H₄³⁺ as an irregular planar cluster, lowest π state: a lower bound from the local energy of a combination of Slater functions

An electron moves around these fixed nuclei, with positions (x, y, z) in bohr:
  1: charge 1 at (−1.1, 3.2, 0)
  2: charge 1 at (−6.8, −0.5, 0)
  3: charge 1 at (1.1, −3.2, 0)
  4: charge 1 at (6.7, 0.5, 0)
E is the lowest level that is odd in z. In atomic units, without the constant repulsion between the nuclei, H = −∇²/2 + V, where V is the sum over the nuclei of −(charge)/(distance from the nucleus). The lowest such state is χ = z times a positive function, as it has no nodes beyond those that its symmetry forces. Since ∇²χ = 0, ∇²(χf) = χΔf, where Δf = ∇²f + 2∇χ·∇f/χ.
A variational calculation with many Gaussians gives E ≈ −0.5492 (computed). The task is to prove a lower bound without a basis set.

Terms that are alike share a coefficient, and are written as sums:
  Σ is over all the nuclei
  Σ_A is over nuclei 1 and 3
  Σ_B is over nuclei 2 and 4
  Σ_K is over the pair (1, 3), 6.8 apart
  Σ_L is over the pairs (1, 2) and (3, 4), 6.8 apart
  Σ_M is over the pairs (1, 4) and (3, 2), 8.3 apart
  Σ_T is over the triples (1, 2, 3) and (3, 4, 1)
Inside a sum, a, b and d are the electron's distances from the first, second and third nucleus. So |∇a| = 1 and Δa = 4/a, and c = ∇a·∇b is the cosine of the angle between the directions to the two nuclei. Also r² = x² + y² + z².

For a positive function P, which may have cusps but no kink across a surface, the local energy of φ = χP is
  W = Hφ/φ = V − ΔP/(2P).
For any state ψ of this symmetry, integration by parts gives ⟨ψ|H − W|ψ⟩ = ∫|∇ψ − ψ∇φ/φ|²/2 ≥ 0, so E ≥ inf W (Barta's inequality). If P is a linear combination of fixed functions, W ≥ a given bound is one linear constraint on the coefficients for each point, so the best bound comes from linear programs, and needs no integrals. Only a few constraints are active. Adding a multiple of f to P changes W at the rate ((V − W)f − Δf/2)/P. The sum of these rates, weighted by the active constraints' Lagrange multipliers, is the rate at which the best bound starts to change, so it gives the coefficient's sign. The exception is an f that outgrows P far away, as a negative coefficient would then make P negative. Limits are for ε → 0⁺. Where W diverges, the constraint is that its leading coefficient is not negative, and the rates are those of that coefficient. The rates use the printed coefficients. Multipliers and optimized values are only computed. The multipliers add up to 1, apart from those where W diverges, and negligible ones are left out. “Proved” means that P > 0 and W ≥ the bound were verified for all configurations by interval arithmetic on boxes, with 1/r as a coordinate far away, and with each pole bounded through its coefficient. Proved bounds are rounded down, and the gaps and their percentages come from the bounds and E as printed.

Far away, W tends to −k²/2 if P falls off as exp(−kr), so the bound can only approach E if k ≤ √(−2E) ≈ 1.05. Start with equal orbitals on all the nuclei, P = Σ(exp(−0.93a)). At a nucleus, W has a pole with coefficient 1.86/P minus the charge. For one nucleus of each kind:
  nucleus 1: P ≈ 1.004, coefficient 0.853
  nucleus 2: P ≈ 1.002, coefficient 0.856
No pole is negative, and E ≥ −0.82 is proved, which leaves a gap of 0.27 to the computed E. W is lowest at (2.2, 0.7, 0), 4.1 from nuclei 1 and 3, which is constraint (1).

Each new term comes from a scan of simple ones, with exponents and constants sized from the variational calculation. Every candidate in turn is added, with all the coefficients roughly optimized, and is set aside if that fails or makes them very large. One of the rest is picked by how close its bound comes to the computed E, with a penalty for a long formula. The other candidates shown are sampled afterwards, favouring those that gain, but leaving out any that beat it or nearly tie. Pairs of the candidates shown are tried too, though some may be skipped. A pair is kept only if it looks clearly better than those tried that include the term picked and have no tiny coefficient. The search also tries dropping a term that it added earlier. These tries are reported only when they are adopted.

Round 1. About 100 candidates are tried for a term βf, including these:
  f = exp(−0.93√(30 + r²)), Δf = (0.8649r²/(30 + r²) + 0.93r²/((30 + r²)√(30 + r²)) − 4.65/√(30 + r²)) exp(−0.93√(30 + r²)).
  f = Σ_L(exp(−0.93b)/(3 + a)), Δf = Σ_L((−3.72/(b(3 + a)) + 0.8649/(3 + a) − 4/(a(3 + a)²) + 1.86c/(3 + a)² + 2/(3 + a)³) exp(−0.93b)).
  f = Σ_K((a − b)² exp(−0.465a − 0.465b)), Δf = Σ_K((8(a − b)/a − 1.86(a − b)²/a − 8(a − b)/b − 1.86(a − b)²/b + 4(1 − c) + 0.43245(1 + c)(a − b)²) exp(−0.465a − 0.465b)).
  f = Σ_T(exp(−0.31a − 0.31b − 0.31d)).
With all the coefficients optimized again:
  f | rate at (1) | best β | bound
  exp(−0.93√(30 + r²)) | 0.020 | 77 | −0.701
  Σ_L(exp(−0.93b)/(3 + a)) | 0.0017 | 3.8 | −0.807
  Σ_K((a − b)² exp(−0.465a − 0.465b)) | −1.0 | −0.10 | −0.754
  Σ_T(exp(−0.31a − 0.31b − 0.31d)) | 0.15 | 15 | −0.596
Keep Σ_T(exp(−0.31a − 0.31b − 0.31d)), so that P = Σ(exp(−0.93a)) + β Σ_T(exp(−0.31a − 0.31b − 0.31d)).
With β = 15, E ≥ −0.597 is proved, which leaves a gap of 0.048.
At the optimum, the active constraints are:
  (1) (0.7, −3.6, 4.2), 4.2 from nucleus 3: multiplier 0.94
  (2) (5.5, −4.6, 0), 4.6 from nucleus 3: multiplier 0.06

Round 2. About 100 candidates are tried for a term γf, including these:
  f = Σ_A(a² exp(−0.93a)), Δf = Σ_A((10 − 7.44a + 0.8649a²) exp(−0.93a)). It outgrows P far away, so γ ≥ 0.
  f = Σ_L(exp(−0.93a − 0.465b)), Δf = Σ_L((−3.72/a − 1.86/b + 0.216225(5 + 4c)) exp(−0.93a − 0.465b)).
  f = Σ_M((b² − a²) exp(−1.5b)), Δf = Σ_M((6a²/b − 12b − 2.25a² + 6ac + 2.25b²) exp(−1.5b)).
  f = y² exp(−0.93√(30 + r²))/(30 + r²), Δf = (2/(30 + r²) − 8.37y²/((30 + r²)√(30 + r²)) − 18y²/(30 + r²)² + 0.8649r²y²/(30 + r²)² + 4.65r²y²/((30 + r²)²√(30 + r²)) + 8r²y²/(30 + r²)³) exp(−0.93√(30 + r²)).
  f = Σ_L((a + b)² exp(−0.465a − 0.465b)), Δf = Σ_L((8(a + b)/a − 1.86(a + b)²/a + 8(a + b)/b − 1.86(a + b)²/b + 4(1 + c) − 3.72(1 + c)(a + b) + 0.43245(1 + c)(a + b)²) exp(−0.465a − 0.465b)). It outgrows P far away, so γ ≥ 0.
  f = Σ_L(exp(−0.465a − 0.465b)), Δf = Σ_L((−1.86/a − 1.86/b + 0.43245(1 + c)) exp(−0.465a − 0.465b)).
With all the coefficients optimized again:
  f | rates at (1), (2) | weighted sum | best γ | bound
  Σ_A(a² exp(−0.93a)) | 0.96, 0.81 | 0.95 | 0.061 | −0.578
  Σ_L(exp(−0.93a − 0.465b)) | −0.0016, 0.00046 | −0.0015 | −1.2 | −0.595
  Σ_M((b² − a²) exp(−1.5b)) | 0.000034, 0.28 | 0.017 | no gain (meaning under about 1% of what is left to gain)
  y² exp(−0.93√(30 + r²))/(30 + r²) | 0.00050, 0.000082 | 0.00047 | 75 | −0.587
  Σ_L((a + b)² exp(−0.465a − 0.465b)) | 0.65, 3.2 | 0.80 | 0.032 | −0.590
  Σ_L(exp(−0.465a − 0.465b)) | −0.0011, 0.030 | 0.00077 | no gain
Keep Σ_A(a² exp(−0.93a)), so that P = Σ(exp(−0.93a)) + β Σ_T(exp(−0.31a − 0.31b − 0.31d)) + γ Σ_A(a² exp(−0.93a)).
With γ = 0.06 and β = 15, E ≥ −0.579 is proved, which leaves a gap of 0.030.
At the optimum, the active constraints are:
  (1) (0.56, −2.25, 2.32), 2.6 from nucleus 3: multiplier 0.74
  (2) (5.6, −3.1, 0), 3.8 from nucleus 4: multiplier 0.26

Round 3. So far k = 0.93. Try other values in P = Σ(exp(−ka)) + β Σ_T(exp(−ka/3 − kb/3 − kd/3)) + γ Σ_A(a² exp(−ka)), with k/3 rounded up to two digits, optimizing the coefficients for each:
  k = 0.75: −0.6032
  k = 0.83: −0.5784
  k = 0.91: −0.5783
  k = 0.93: −0.5780
  k = 0.98: −0.5861
  k = 1: −0.5993
So k stays at 0.93.

Round 4. About 100 candidates are tried for a term δf, including these:
  f = Σ_K(exp(−0.93a − 0.465b) + exp(−0.465a − 0.93b)), Δf = Σ_K((−3.72/a − 1.86/b + 0.216225(5 + 4c)) exp(−0.93a − 0.465b) + (−1.86/a − 3.72/b + 0.216225(5 + 4c)) exp(−0.465a − 0.93b)).
  f = Σ_K((a + b)² exp(−0.465a − 0.465b)), Δf = Σ_K((8(a + b)/a − 1.86(a + b)²/a + 8(a + b)/b − 1.86(a + b)²/b + 4(1 + c) − 3.72(1 + c)(a + b) + 0.43245(1 + c)(a + b)²) exp(−0.465a − 0.465b)).
  f = Σ_B(exp(−0.93a)/(10 + a)), Δf = Σ_B((−3.72/(a(10 + a)) + 0.8649/(10 + a) − 4/(a(10 + a)²) + 1.86/(10 + a)² + 2/(10 + a)³) exp(−0.93a)).
  f = Σ_K((a − b)² exp(−0.465a − 0.465b)).
With all the coefficients optimized again:
  f | rates at (1), (2) | weighted sum | best δ | bound
  Σ_K(exp(−0.93a − 0.465b) + exp(−0.465a − 0.93b)) | 0.0015, −0.00076 | 0.00091 | 2.3 | −0.5771
  Σ_K((a + b)² exp(−0.465a − 0.465b)) | −0.035, −0.10 | −0.052 | no gain
  Σ_B(exp(−0.93a)/(10 + a)) | −0.00016, −0.0011 | −0.00040 | −7.6 | −0.5764
  Σ_K((a − b)² exp(−0.465a − 0.465b)) | 0.10, −0.025 | 0.068 | 0.16 | −0.5728
Keep Σ_K((a − b)² exp(−0.465a − 0.465b)), so that P = Σ(exp(−0.93a)) + β Σ_T(exp(−0.31a − 0.31b − 0.31d)) + γ Σ_A(a² exp(−0.93a)) + δ Σ_K((a − b)² exp(−0.465a − 0.465b)).
With δ = 0.16, γ = 0.1 and β = 27, E ≥ −0.573 is proved, which leaves a gap of 0.024.
At the optimum, the active constraints are:
  (1) (0, 0, 3.8), 5.1 from nuclei 1 and 3: multiplier 0.39
  (2) (6.4, −3.2, 0), 3.7 from nucleus 4: multiplier 0.38
  (3) (0.89, −2.98, 2.15), 2.2 from nucleus 3: multiplier 0.23

Round 5. About 100 candidates are tried for a term ηf, including these:
  f = Σ_K((a + b) exp(−0.465a − 0.465b)), Δf = Σ_K((4/a − 1.86(a + b)/a + 4/b − 1.86(a + b)/b − 1.86(1 + c) + 0.43245(1 + c)(a + b)) exp(−0.465a − 0.465b)).
  f = Σ_B(a exp(−1.5a)), Δf = Σ_B((4/a − 9 + 2.25a) exp(−1.5a)).
  f = Σ_M(exp(−0.465a − 0.465b)/(a + b)), Δf = Σ_M((−1.86/(a(a + b)) − 1.86/(b(a + b)) + 0.43245(1 + c)/(a + b) − 4/(a(a + b)²) − 4/(b(a + b)²) + 1.86(1 + c)/(a + b)² + 4(1 + c)/(a + b)³) exp(−0.465a − 0.465b)).
  f = x² exp(−1.5√(30 + r²)), Δf = (2 + 2.25r²x²/(30 + r²) + 1.5r²x²/((30 + r²)√(30 + r²)) − 13.5x²/√(30 + r²)) exp(−1.5√(30 + r²)).
With all the coefficients optimized again:
  f | rates at (1), (2), (3) | weighted sum | best η | bound
  Σ_K((a + b) exp(−0.465a − 0.465b)) | 0.023, −0.0093, 0.00015 | 0.0055 | no gain
  Σ_B(a exp(−1.5a)) | −0.00033, −0.012, −0.00029 | −0.0048 | no gain
  Σ_M(exp(−0.465a − 0.465b)/(a + b)) | −0.00013, −0.00014, −0.000085 | −0.00012 | −12 | −0.5716
  x² exp(−1.5√(30 + r²)) | −0.00017, −0.000037, −0.000061 | −0.000094 | −110 | −0.5693
Keep x² exp(−1.5√(30 + r²)), so that P = Σ(exp(−0.93a)) + β Σ_T(exp(−0.31a − 0.31b − 0.31d)) + γ Σ_A(a² exp(−0.93a)) + δ Σ_K((a − b)² exp(−0.465a − 0.465b)) + ηx² exp(−1.5√(30 + r²)).
With η = −100, δ = 0.2, γ = 0.1 and β = 28, E ≥ −0.57 is proved, which leaves a gap of 0.021.
At the optimum, the active constraints are:
  (1) (6.2, −3.2, 0), 3.7 from nucleus 4: multiplier 0.59
  (2) (3.24, −3.73, 0.01), 2.2 from nucleus 3: multiplier 0.27
  (3) (2.3, −0.8, 3.3), 4.3 from nucleus 3: multiplier 0.14

Round 6. About 90 candidates are tried for a term ζf, including these:
  f = Σ_M(a² exp(−0.93b)), Δf = Σ_M((10 − 3.72a²/b + 0.8649a² − 3.72ac) exp(−0.93b)).
  f = Σ_L((a + b) exp(−0.465a − 0.465b)), Δf = Σ_L((4/a − 1.86(a + b)/a + 4/b − 1.86(a + b)/b − 1.86(1 + c) + 0.43245(1 + c)(a + b)) exp(−0.465a − 0.465b)).
  f = Σ_K(ab exp(−0.465a − 0.465b)), Δf = Σ_K((4a/b + 4b/a − 0.93a(3 + c) − 0.93b(3 + c) + 2c + 0.43245ab(1 + c)) exp(−0.465a − 0.465b)).
  f = Σ_L(exp(−0.93a)/(3 + b)), Δf = Σ_L((−3.72/(a(3 + b)) + 0.8649/(3 + b) − 4/(b(3 + b)²) + 1.86c/(3 + b)² + 2/(3 + b)³) exp(−0.93a)).
  f = Σ_B(a exp(−1.5a)).
With all the coefficients optimized again:
  f | rates at (1), (2), (3) | weighted sum | best ζ | bound
  Σ_M(a² exp(−0.93b)) | 0.86, −0.32, −0.22 | 0.39 | 0.0021 | −0.5690
  Σ_L((a + b) exp(−0.465a − 0.465b)) | 0.15, 0.036, 0.013 | 0.10 | 0.11 | −0.5660
  Σ_K(ab exp(−0.465a − 0.465b)) | −0.014, −0.042, 0.034 | −0.015 | −0.067 | −0.5686
  Σ_L(exp(−0.93a)/(3 + b)) | −0.00055, 0.0063, −0.00086 | 0.0013 | 2.2 | −0.5684
  Σ_B(a exp(−1.5a)) | −0.012, −0.0020, −0.0019 | −0.0079 | −0.60 | −0.5657
Some of their pairs, including the one that looked best, as ζf + κg:
  f | g | best ζ, κ | bound
  Σ_L((a + b) exp(−0.465a − 0.465b)) | Σ_K(ab exp(−0.465a − 0.465b)) | 0.27, 0.25 | −0.5638
  Σ_L(exp(−0.93a)/(3 + b)) | Σ_B(a exp(−1.5a)) | 0.46, −0.55 | −0.5655
  Σ_M(a² exp(−0.93b)) | Σ_L((a + b) exp(−0.465a − 0.465b)) | −0.00041, 0.083 | −0.5659
  Σ_K(ab exp(−0.465a − 0.465b)) | Σ_B(a exp(−1.5a)) | 0.014, −0.57 | −0.5655
Keep Σ_L((a + b) exp(−0.465a − 0.465b)) and Σ_K(ab exp(−0.465a − 0.465b)), so that P = Σ(exp(−0.93a)) + β Σ_T(exp(−0.31a − 0.31b − 0.31d)) + γ Σ_A(a² exp(−0.93a)) + δ Σ_K((a − b)² exp(−0.465a − 0.465b)) + ηx² exp(−1.5√(30 + r²)) + ζ Σ_L((a + b) exp(−0.465a − 0.465b)) + κ Σ_K(ab exp(−0.465a − 0.465b)).
With κ = 0.2, ζ = 0.2, η = −90, δ = 0.35, γ = 0.06 and β = 30, E ≥ −0.5643 is proved, which leaves a gap of 0.015.

In all, P = Σ(exp(−0.93a)) + 30 Σ_T(exp(−0.31a − 0.31b − 0.31d)) + 0.06 Σ_A(a² exp(−0.93a)) + 0.35 Σ_K((a − b)² exp(−0.465a − 0.465b)) − 90x² exp(−1.5√(30 + r²)) + 0.2 Σ_L((a + b) exp(−0.465a − 0.465b)) + 0.2 Σ_K(ab exp(−0.465a − 0.465b))
gives E ≥ −0.5643. The gap is 2.7% of the binding energy, −E.